The dipole moment μ_y of hydantoin from energy bounds alone

Hydantoin, C₃H₄N₂O₂, has the SMILES O=C1CNC(=O)N1, whose order numbers its heavy atoms. Its heavy atoms are held planar, with these (x, y, z) in Å and their images under x → −x: O1 (0, 0.94, 2.23), C2 (0, 0.52, 1.10), C3 (0, −0.95, 0.65), N4 (0, −0.84, −0.80), C5 (0, 0.46, −1.24), O6 (0, 0.87, −2.38), N7 (0, 1.25, −0.07), H on C3 (−0.89, −1.46, 1.04). The other hydrogens lie on the outer bisectors, with N–H = 1.01 Å. π means odd in x. Ĥ is the Coulomb Hamiltonian of 10 π electrons (42 more are frozen) in 8 orbitals: π₁² π₂² π₃² π₄² π₅² of Hartree–Fock (RHF) in cc-pVDZ, and the 3 virtual π combinations closest to the STO-3G space. Its rounded integrals define a finite-basis problem, not the continuum one. Energies are in mEh, with totals counted from E(RHF) = −374.636 Eh. The Fock levels are π₁ −692 (27% on C3), π₂ −589, π₃ −562 (37% on O1), π₄ −436 (45% on N7), π₅ −416 (60% on N4), π₆ 222 (42% on C2), π₇ 316 (42% on C5) and π₈ 618 (47% each on C3 and H). Percentages are uncertified weights of orbitals on atoms (all H together) and, below, of vectors in excitations i → a of the RHF determinant (only the largest are listed).

ψ is the lowest of 1176 ¹A′ states (in Cs), and A is the dipole moment μ_y, Σqy over all charges q, about the centre of nuclear charge (in D). Operators are projected on these states. Enclose ⟨A⟩ in ψ from the concavity of the lowest energy of Ĥ + λA, using a sharp floor under the second level and these trial states, found anew at each λ in fixed orbitals: configuration interaction truncated by excitation rank. Bounds are rounded outwards. Widths are taken from the printed bounds; other table entries, intermediate steps and diagnostics use unrounded values.

As exceptions, the worked example's bounds on ⟨A⟩, its δ, each λ* and ratios quoted in the text come from the printed numbers. The Ritz bound U is rounded up, and Temple's L down.

Shell by shell, RHF gives −8.674 (frozen electrons) + 2×2.793 (π₁) + 2×1.542 (π₂) − 2×1.201 (π₃) − 2×3.500 (π₄) + 2×3.299 (π₅) ≈ −2.81. A's spectrum lies between A₋ = −33.5 and A₊ = 27.1. With ψ as a trial state, the lowest ¹A′ level of Ĥ + λ(A + 2.8) obeys E₀(λ) ≤ E₀(0) + λ(⟨A⟩ + 2.8). So ⟨A⟩ is enclosed by a Ritz bound U ≥ E₀(0) and Temple's L = E − σ²/(β − E) ≤ E₀(±λ), where E and σ are a trial state's mean energy and spread. β is the second level (at λ = 0, 43% π₅ → π₆) rounded down, and is proved by an untimed Cholesky factorization after lifting the lowest state. λ is in mEh per D.

CISDT (466 functions) has U = −48.53. At λ = 10, L = −49.821 − 50.713²/(309 + 49.821) ≈ −56.99, so ⟨A⟩ ≥ −2.8 + (−56.99 + 48.53)/10 ≈ −3.7. At λ = −20, L = −65.602 − 56.978²/(280 + 65.602) ≈ −75.00, so ⟨A⟩ ≤ −2.8 + (−48.53 + 75.00)/20 ≈ −1.4.
λ | E | σ | β | L | ⟨A⟩
−100 | −496.18 | 140 | −429 | −787.84 | ≤ 4.6
−50 | −130.90 | 63.9 | 120 | −147.18 | ≤ −0.8
−20 | −65.60 | 57.0 | 280 | −75.00 | ≤ −1.4
−10 | −54.12 | 55.1 | 312 | −62.42 | ≤ −1.4
−5 | −50.54 | 54.1 | 325 | −58.34 | ≤ −0.8
0 | −48.53 | 53.1 | 331 | −55.96 | –
2 | −48.20 | 52.6 | 330 | −55.53 | ≥ −6.3
5 | −48.24 | 51.9 | 325 | −55.47 | ≥ −4.2
10 | −49.82 | 50.7 | 309 | −56.99 | ≥ −3.7
20 | −59.43 | 48.0 | 269 | −66.43 | ≥ −3.7
50 | −157.37 | 38.2 | 82 | −163.46 | ≥ −5.1

Summed over excited states, the uncertified curvature −E₀″(0) is χ = 2×1.54²/381 (43% π₅ → π₆) + 2×2.12²/410 (43% π₄ → π₆) + 2×1.56²/522 (72% π₃ → π₆) + 2×1.43²/562 (66% π₂ → π₆) + … ≈ 0.0684. If the uncertainty δ = U − L(0) = 7.43 and χ stayed constant, ±λ would give a width of 2δ/λ + χλ, which is least, 2.0, at λ* = √(14.86/0.0684) ≈ 15. Of the actual 2.3, rounding aside, about 47% comes from the errors of L, 45% from curvature and the rest from the error of U.

For each trial space, trying round λ in a range set by λ*, the excitation gap and A's spread, and with the width in units of 0.255, the distance from RHF's −2.808 to the uncertified true −2.553:
trial | dimension | ms each | δ | λ* | best λ tried | lower | upper | width
RHF | 1 | <0.1 | 170 | 71 | ±20 | −15 | 9 | 94
CISD | 136 | 0.8 | 8.3 | 16 | 10, −20 | −3.8 | −1.2 | 10
CISDT | 466 | 8 | 7.4 | 15 | 10, −20 | −3.7 | −1.4 | 9.0
CISDTQ | 901 | 53 | 0.089 | 1.6 | ±2 | −2.67 | −2.43 | 0.94
CISDTQ5 | 1126 | 120 | 0.058 | 1.3 | ±1 | −2.65 | −2.46 | 0.75

From CISDT to CISDTQ5, δ shrinks 130-fold and the width 12-fold. The RHF value, −2.808, is first excluded by CISDTQ, and CISDTQ5 proves that correlation in this space raises ⟨A⟩ by 0.15 to 0.35 D. ⟨A⟩ is negative, as CISD is the first to prove. Of the uncertified shift, 0.255, changes of occupation (chiefly π₂ −0.016, π₃ −0.029, π₄ −0.024, π₆ +0.047 and π₇ +0.034) supply 0.008. The other 0.247 is off-diagonal, A_pq times the density matrix, with its largest terms from π₅–π₆ (2×1.65×0.0224 ≈ 0.074), π₃–π₆ (2×0.629×0.0485 ≈ 0.061) and π₂–π₇ (2×0.998×0.0268 ≈ 0.053).

Varying C5–O6 (moving its two sides rigidly), with new orbitals, CISDTQ5 gives:
C5–O6 | RHF value | β − U | δ | λ | lower | upper
1.10 Å | −2.45 | 395 | 0.051 | ±1 | −2.31 | −2.14
1.21 Å | −2.81 | 381 | 0.058 | ±1 | −2.65 | −2.46
1.30 Å | −3.07 | 368 | 0.060 | ±1 | −2.91 | −2.70
1.50 Å | −3.56 | 306 | 0.056 | ±1 | −3.48 | −3.26

So ⟨A⟩ falls at each step from 1.10 Å to 1.50 Å.